Delsarte–Yudin and Cohn–Woo three-point bounds for 16 particles on the sphere S¹² with the softened repulsion 1/(r² + 2)

N = 16 classical particles lie on the unit sphere in ℝ¹³, and r is the chord between two. The energy E sums 1/(r² + 2) over all 120 pairs, and E₀ is its minimum.

Bounds are rounded outwards (lower ones down, upper ones up). The percentages that pairs and triples leave or close come from the printed bounds.

With t = x·y = 1 − r²/2, a pair has f(t) = 1/(4 − 2t). The zonal polynomials of S¹² are P₁ = t, P₂ = (13t² − 1)/12, P₃ = (5t³ − t)/4, P₄ = (85t⁴ − 30t² + 1)/56, … By the addition theorem, each structure factor S_k = 1 + (1/8) Σ_pairs P_k(t) is a sum of squares. For h = Σ c_k P_k,
E = 128 c₀ − 8 h(1) + Σ_pairs (f − h) + 8 Σ_(k≥1) c_k S_k,
so E₀ ≥ 128 c₀ − 8 h(1) if h ≤ f and c₁, c₂, … ≥ 0.

Where should h touch f? The uniform moments are ⟨t^j⟩ = 0, 1/13, 0, … If S₁ to S_m vanished, a particle's 15 partners would have Σ t^j = 16⟨t^j⟩ − 1 = −1, 3/13, −1, … up to j = m. Rule m, the Gauss or Radau quadrature for these sums, puts w partners at each root t of a polynomial. As f's derivatives are nonnegative, its Hermite interpolant there is an h ≤ f. Each has c_k ≥ 0, and proves E₀ ≥ 8 Σ w f. The last column is the rule's own 1 + Σ w P_(m+1)(t), which no real configuration can make negative. All entries are calculated from the unrounded t and w.
m | polynomial | t (w) | f(t) | lower bound | S_(m+1)
1 | 15t + 1 | −1/15 (15) | 0.2419 | 29.0322 | −0.18
2 | (t + 1)(91t + 5) | −1 (0.19), −0.055 (14.81) | 0.1667, 0.2433 | 29.0837 | 1.0
At m = 3, 13t² + 78t + 5 has a root outside (−1, 1). Rule 2 has S₄ = 1.4, S₅ = 0.74, S₆ = 1.1, S₇ = 0.84, S₈ = 1.2, and nothing negative up to k = 14, so by duality those degrees add nothing.

For an explicit h of degree 2, round the nodes to −1, −0.05, −0.05 (doubled where h is tangent). Calculated unrounded and shown to 6 decimals, f's divided differences are
order 0: 0.166667, 0.243902, 0.243902
order 1: 0.081301, 0.118977
order 2: 0.039659
h = 0.166667 + 0.081301(t + 1) + 0.039659(t + 1)(t + 0.05)
= 0.24995 + 0.122943t + 0.039659t²
= 0.253001 + 0.122943 P₁ + 0.036608 P₂.
Here f − h = (t + 1)(t + 0.05)² f⁽³⁾(ξ)/6 ≥ 0, h(1) = 0.412552 and E₀ ≥ 29.083.

Could real particles follow rule 2? Call its shells A, B. The polynomials ℓ_a = Σ ℓ_ak P_k that are 1 on shell a and 0 on the others are −0.0581 − 1.0581 P₁, 1.0581 + 1.0581 P₁. Sums of their products would be uniform averages, so a pair in shell c, at t, would carry 16 Σ ℓ_ak ℓ_bk P_k(t)/n_k − ℓ_a(1)δ_bc − ℓ_b(1)δ_ac triangles with the other sides a and b, where n_k = 1, 13 counts harmonics. The table uses the unrounded t and ℓ.
ab on c | Gram determinant | count
AA on A | −4 | 0.909
AB on A | −1.113 | −1.723
BB on A | −0.012 | 16.537
AA on B | −1.113 | −0.022
AB on B | −0.012 | 0.208
BB on B | 0.991 | 13.606
The count is negative for AB on A and AA on B. The count is positive, although a negative determinant forbids the triangle, for AA on A, BB on A and AB on B.

For three distinct particles x, y, z let u = x·y, v = x·z, p = y·z − uv and q = (1 − u²)(1 − v²). The zonal polynomials of the azimuths about x become Q₀ = 1, Q₁ = p, Q₂ = (12p² − q)/11, Q₃ = (14p³ − 3pq)/11, Q₄ = (224p⁴ − 84p²q + 3q²)/143, Q₅ = (288p⁵ − 160p³q + 15pq²)/143, … Averaged over triples, M_k[i, j] = 14⟨u^i v^j Q_k⟩ + ⟨u^(i+j) (1 − u²)^k⟩ is positive semidefinite, by the same addition theorem, and the Gram determinant requires q ≥ p². A semidefinite program adds this up to total degree D, and interval arithmetic verifies its bound.
D | moments | nearest shells t (w) with w > 0.06, uncertified | lower bound | seconds
4 | 10 | −1 (0.2), −0.06 (14.8) | 29.0880 | 0.1
6 | 22 | −0.82 (0.3), −0.07 (11.5), 9×10⁻⁵ (3.2) | 29.0925 | 0.3
8 | 40 | −1 (0.1), −0.14 (6.4), 4×10⁻⁵ (8.5) | 29.09740 | 0.4
10 | 66 | −1 (0.1), −0.14 (6.4), 0 (8.5) | no gain | 0.4
12 | 101 | −1 (0.1), −0.14 (6.4), 0 (8.5) | no gain | 1.0

The best of 1000 numerical descents has, numerically, 2 kinds of site (10 + 6). Its pairs lie at t = −1/4 (×20), −1/5 (×15), 0 (×85), where f = 0.2222, 0.2273, 0.2500. Its verified energy gives 29.09740 ≤ E₀ ≤ 29.10354. Random positions average 30.608, so the correlation energy (the amount that the upper bound saves) is 1.504. Pairs alone leave 1.3% of the correlation energy. Triples close 21.7% of that at D = 4, 44.4% at D = 6, 69.1% at D = 8, 69.1% at D = 10 and 69.1% at D = 12, leaving 0.41%.

At D = 6 the gain over pairs (uncertified) falls to 9% without M₁ and 16% without M₂. It stays above 95% without any one of q ≥ p², M₀ and M₃. At D = 10, S₁ to S₄ are 0, 0.014, 1.1, 1.3 in the relaxed optimum (where 0 means under 10⁻⁴) and 0, 0.00052, 1.2, 1.2 in the trial. On the trial, the certificate's slack comes from M₂ (91%), pairs off the contacts (8%) and smaller terms (1%).